When do the charges 2 and −5 bind the state (1,0,2)?

An electron in ℝ³ has H = −½Δ − 2/r_A + 5/r_B in atomic units, with A and B fixed R apart. In ξ = (r_A+r_B)/R and η = (r_B−r_A)/R, that state has axial angular momentum m = 2, one node in ξ and no node in η. We enclose the critical distance R* beyond which its energy E is negative.

Bounds are rounded outwards (lower ones down, upper ones up). Gaps and percentages come from the printed bounds, and the last table's shares are rounded down.

Far apart it is A's n = 4 parabolic state with n₁ = 1 and n₂ = 0, and E ≈ −1/8 + 5/R − 15/R², whose first two terms cancel at R = 40. By scaling, a level once bound stays so as R grows. At zero energy, 2r_Ar_B·H splits into X = −∂(ξ²−1)∂ + 4/(ξ²−1) + 3Rξ and Y = −∂(1−η²)∂ + 4/(1−η²) − 7Rη. The state is bound exactly when X's second eigenvalue α and Y's lowest β have α + β < 0.
Put κ² = 6R and x = κ(ξ−1). Expand in Laguerre functions, f = x e^(−x/2) Σ cₖLₖ⁽²⁾(x), whose squared norms go as the binomials C(k+2,2). X is the diagonal κ(2k+3) + κ²/2 + ¼, plus D†D with D = x d/dx + ½, minus 2κ/(x+2κ). D†D is a sum of squares, Σ ¼C(k+2,2)[k·cₖ₋₁ − (k+3)cₖ₊₁]². The last term is −1 plus more squares, since f²x/(x+2κ) is the minimum of (f−d)² + xd²/(2κ) over a second series d with coefficients dₖ. On series Σ (2l+1)uₗPₗ⁽²⁾(η) of associated Legendre functions, Y has the form Σ C(l+2,4)[(2l+1)(l²+l−7R)uₗ² + 7R(l+3)(uₗ−uₗ₊₁)²]. Dropping squares lowers every eigenvalue, setting coefficients to zero raises it, and the negative pivots of Gaussian elimination count a form's negative eigenvalues. Forms are shown rounded, but their pivots come from the exact ones.

Take κ = 14.5, so R = 841/24, and drop the squares that reach k ≥ 4 or l ≥ 13. X − 179 leaves a tail ≥ 84.8 and
−31.13c₀² − 6.375c₁² + 161.3c₂² + 558.8c₃² + 0.25(3c₁)² + 0.75(c₀ − 4c₂)² + 1.5(2c₁ − 5c₃)² + (c₀ − d₀)² + 3(c₁ − d₁)² + 6(c₂ − d₂)² + 10(c₃ − d₃)² + 0.1034(d₀ − d₁)² + 0.4138(d₁ − d₂)² + 1.034(d₂ − d₃)²,
with the pivots 1.10 (d₀), −30.3 (c₀), 3.51 (d₁), 2.31 (c₁), 7.35 (d₂), 175 (c₂), 10.9 (d₃), 498 (c₃), so α ≥ 179. Y + 179 leaves a tail ≥ 115 and this matrix:
l | diagonal | to l+1 | pivot
2 | 925 | −1226 | 925
3 | 6685 | −7359 | 5059
4 | 26865 | −25756 | 16161
5 | 80465 | −68682 | 39418
6 | 201110 | −154534 | 81439
7 | 444150 | −309068 | 150916
8 | 896070 | −566624 | 263116
9 | 1686630 | −971355 | 466400
10 | 3004155 | −1.578×10⁶ | 981149
11 | 5114395 | −2.455×10⁶ | 2.58×10⁶
12 | 4.700×10⁶ | – | 2.36×10⁶
With no negative pivot, β ≥ −179, so R* ≥ 841/24.

Take κ = 15, so R = 37.5, and zero the coefficients with k ≥ 4 or l ≥ 13. X − 190 leaves the form
−33.25c₀² − 9.75c₁² + 160.5c₂² + 567.5c₃² + 0.25(3c₁)² + 0.75(c₀ − 4c₂)² + 1.5(2c₁ − 5c₃)² + 2.5(3c₂)² + 3.75(4c₃)² + (c₀ − d₀)² + 3(c₁ − d₁)² + 6(c₂ − d₂)² + 10(c₃ − d₃)² + 0.1(d₀ − d₁)² + 0.4(d₁ − d₂)² + (d₂ − d₃)² + 2d₃²,
with the pivots 1.10 (d₀), −32.4 (c₀), 3.49 (d₁), −1.08 (c₁), 7.46 (d₂), 196 (c₂), 12.9 (d₃), 874 (c₃), so α < 190. Y + 190 leaves this matrix:
l | diagonal | to l+1 | pivot
2 | 980 | −1313 | 980
3 | 7070 | −7875 | 5312
4 | 28350 | −27563 | 16676
5 | 84700 | −73500 | 39143
6 | 211120 | −165375 | 73108
7 | 464940 | −330750 | 90853
8 | 935340 | −606375 | −268755
9 | 1755600 | −1039500 | 3.12×10⁶
10 | 3118500 | −1.689×10⁶ | 2.77×10⁶
11 | 5295290 | −2627625 | 4.27×10⁶
12 | 8658650 | – | 7.04×10⁶
With one negative pivot, β < −190, so R* < 37.5.

With R tuned, longer cuts close in on R*:
Laguerre terms | Legendre terms | R* ≥ | R* < | gap/R* | time
3 | 2 | 14.5 | none | – | 8 ms
3 | 5 | 23.6 | 44.8 | 60% | 9 ms
3 | 8 | 32.8 | 35.9 | 8.7% | 9 ms
4 | 11 | 35.445 | 35.471 | 0.073% | 10 ms
6 | 14 | 35.466329 | 35.466394 | 0.00018% | 10 ms
9 | 17 | 35.4663857 | 35.4663861 | 1.1×10⁻⁶% | 20 ms
The estimate 40 was 13% too large.

Past 35.5, separation at E < 0 encloses the energy:
R | E | share of −1/8, at least | large-R series
39 | [−0.0130, −0.00961] | 7.6% | −0.00666
46 | [−0.0252, −0.0251] | 20% | −0.0234
57 | [−0.0428, −0.0427] | 34% | −0.0419
71 | [−0.0580, −0.0579] | 46% | −0.0576
110 | [−0.0809, −0.0808] | 64% | −0.0808
180 | [−0.0978, −0.0977] | 78% | −0.0977